Josephson array at offset charge 1/2 on the checkerboard lattice: moment bootstrap

On the infinite checkerboard lattice (a square lattice with both diagonals in every second square), each site has a phase θ and an integer charge n = −i∂/∂θ. A site has 4 square bonds and 2 diagonal bonds. With ν = n − 1/2 and θ_ij = θ_i − θ_j,
H = ½ Σ ν_i² − 0.05 Σ_square cos θ_ij − 0.05 Σ_diagonal cos θ_ij.
Bound the ground-state energy per site, e.

Bounds and proved ranges are rounded outwards (lower ends down, upper ends up). Gaps come from the rounded bounds.

A first lower bound is an uncertainty relation. Let C + iS = 0.05 Σ_square exp i(θ − θ_j) + 0.05 Σ_diagonal exp i(θ − θ_j) around a site, so that C² + S² ≤ 0.09. For A = ν − i(0.8)S, A†A ≥ 0 reads ν² ≥ 0.8C − 0.64S². A site's energy is at least ½ν² − ½C ≥ 0.32C² − 0.1C − 0.0288, so e ≥ −0.037. Using instead ν² ≥ 1/4 and C ≤ 0.3 gives −0.025.

Trial states give the upper bounds 0.0816 from a mean-field product with ⟨n⟩ = 0.50 and |⟨exp iθ⟩| = 0.58; 0.0801 from a product of clusters of 4 sites.

The bootstrap works with the moments of a large periodic lattice's ground state, which stays a ground state when averaged over the space group, complex conjugation, the global phase and (θ, ν) → (−θ, −ν). Let 1 be a neighbour of site 0 across a square bond and 2 be a neighbour across a diagonal bond, with a prime for another such neighbour, and average over the choices. Products are Weyl-ordered. Then
e = ½⟨ν²⟩ − 0.1⟨cos(θ₀ − θ₁)⟩ − 0.05⟨cos(θ₀ − θ₂)⟩.
Minimizing this under constraints that the ground state obeys gives a lower bound. For any operators O, the matrix ⟨O†O′⟩ is positive (positivity), and ⟨[H, O]⟩ = 0 (stationarity). As no O can lower the energy, the matrix G(O, O′) = ½⟨O†[H, O′] + O′†[H, O]⟩ is positive too (stability). For example,
⟨[H, ν₀ exp i(θ₀ − θ₁)]⟩ = −0.025 − 0.075⟨cos(θ₁ − θ₁′)⟩ − 0.05⟨cos(θ₁ − θ₂)⟩ − ⟨ν₀ν₁ cos(θ₀ − θ₁)⟩ + ⟨ν₀² cos(θ₀ − θ₁)⟩ + 0.025⟨cos(2θ₀ − 2θ₁)⟩ + 0.075⟨cos(2θ₀ − θ₁ − θ₁′)⟩ + 0.05⟨cos(2θ₀ − θ₁ − θ₂)⟩ = 0
⟨[H, ν₀ exp i(θ₀ − θ₂)]⟩ = −0.025 − 0.1⟨cos(θ₁ − θ₂)⟩ − 0.025⟨cos(θ₂ − θ₂′)⟩ − ⟨ν₀ν₂ cos(θ₀ − θ₂)⟩ + ⟨ν₀² cos(θ₀ − θ₂)⟩ + 0.025⟨cos(2θ₀ − 2θ₂)⟩ + 0.1⟨cos(2θ₀ − θ₁ − θ₂)⟩ + 0.025⟨cos(2θ₀ − θ₂ − θ₂′)⟩ = 0
G(ν, ν) = 0.1⟨cos(θ₀ − θ₁)⟩ + 0.05⟨cos(θ₀ − θ₂)⟩
G(exp(iθ), exp(iθ)) = 1/2
G(ν exp(iθ), ν exp(iθ)) = 1/8 + (3/2)⟨ν²⟩ + 0.1⟨cos(θ₀ − θ₁)⟩ + 0.05⟨cos(θ₀ − θ₂)⟩
G(exp(iθ), ν exp(iθ)) = 1/4 + ⟨ν²⟩

The first rung is positivity for the operators 1, ν₀, and ν_j and exp ±iθ_0j for the 6 neighbours j of site 0. Later rungs add stationarity and stability, which grow with the moments in use, and these groups of operators (not counting any that the first rung has):
phases (23 operators): exp iθ within two steps
two-step (62 operators): exp iθ_ik for two-step paths ijk that contain site 0
doubles (12 operators): exp 2iθ_ij on bonds at site 0
kicks (38 operators): exp iθ_i times 1, ν_i, ν_j or exp iθ_ij on the same bonds
currents (24 operators): ν_i exp ±iθ_ij there
integers: ⟨O†N(N − 1)O′⟩ is positive for phase factors O, as N = n₀ or n₀ + n_j is a whole number
Each dual certificate is checked in interval arithmetic. Its residual is controlled by a priori bounds from ⟨ν²⟩ ≤ 0.56, which holds because e is at most the energy of n = 0.

Each row keeps the earlier constraints. Where there was a choice, the first column shows the gap that each candidate would leave, and the best was taken. Gaps to 0.0801 are relative to the best trial state's gain over the state n = 0, which is 1/8 − 0.0801 = 0.0449.
gap if added | added | moments | largest matrix | e ≥ | gap | seconds (other candidates excluded)
– | first rung | 21 | 20 | −0.0172 | 217% | 0.01
phases 217%, two-step 205%, doubles 210%, kicks 192%, currents 192%, integers 94%, stationarity 217%, stability 217% | integers | 157 | 20 | 0.0380 | 94% | 0.04
phases 94%, two-step 84%, doubles 78%, kicks 36%, currents 42%, stationarity 94%, stability 94% | kicks | 185 | 38 | 0.0641 | 36% | 0.06
phases 29%, two-step 36%, doubles 36%, currents 28%, stationarity 34%, stability 36% | currents | 191 | 44 | 0.0675 | 28% | 0.1
phases 20%, two-step 20%, doubles 28%, stationarity 28%, stability 28% | two-step | 1043 | 106 | 0.0712 | 20% | 1
phases 20%, doubles 20%, stationarity 20%, stability 20% | stationarity | 1043 | 106 | 0.0712 | 20% | 1
phases 20%, doubles 20%, stability 19% | stability | 1443 | 106 | 0.0714 | 19% | 5
phases 19%, doubles 19% | doubles | 1573 | 118 | 0.0714 | 19% | 8
– | phases | 1713 | 118 | 0.0714 | 19% | 9
The last rung has 109 stationarity equations. Its gap is 188% without integers, 23% without currents, 20% without two-step, 20% without stability, 20% without stationarity, 20% without kicks and still 19% without doubles or without phases.

Some optimal moments of the first and last rungs follow. They are uncertified, and quantities at an optimum use their unrounded values. Extremizing a moment on the last rung, with the energy held below the best trial state's, proves a range for it. A dash marks a first-rung moment that isn't in e, or a range that wasn't calculated.
moment | first rung | last rung | proved range
⟨ν²⟩ | 0.038 | 0.262 | 0.252 to 0.289
⟨cos(θ₀ − θ₁)⟩ | 0.24 | 0.40 | 0.26 to 0.44
⟨cos(θ₀ − θ₂)⟩ | 0.24 | 0.40 | 0.23 to 0.46
⟨ν₀ν₁⟩ | – | −0.034 | –
⟨cos(2θ₀ − 2θ₁)⟩ | – | 0.004 | –
At the last optimum, G(exp(iθ), ν exp(iθ))² ≤ G(exp(iθ), exp(iθ)) G(ν exp(iθ), ν exp(iθ)) reads 0.512² ≤ 0.500 × 0.577. In all, 0.0714 ≤ e ≤ 0.0801.

With integers, kicks, currents, two-step and stationarity added, at other Josephson couplings:
factor | e ≥ | trial state's e | ⟨ν²⟩
1/4 | 0.1127 | 0.1150 | 0.2499 to 0.2586
1/2 | 0.0997 | 0.1042 | 0.249 to 0.271
2 | 0.004 | 0.023 | 0.25 to 0.37
4 | −0.155 | −0.121 | 0.31 to 0.52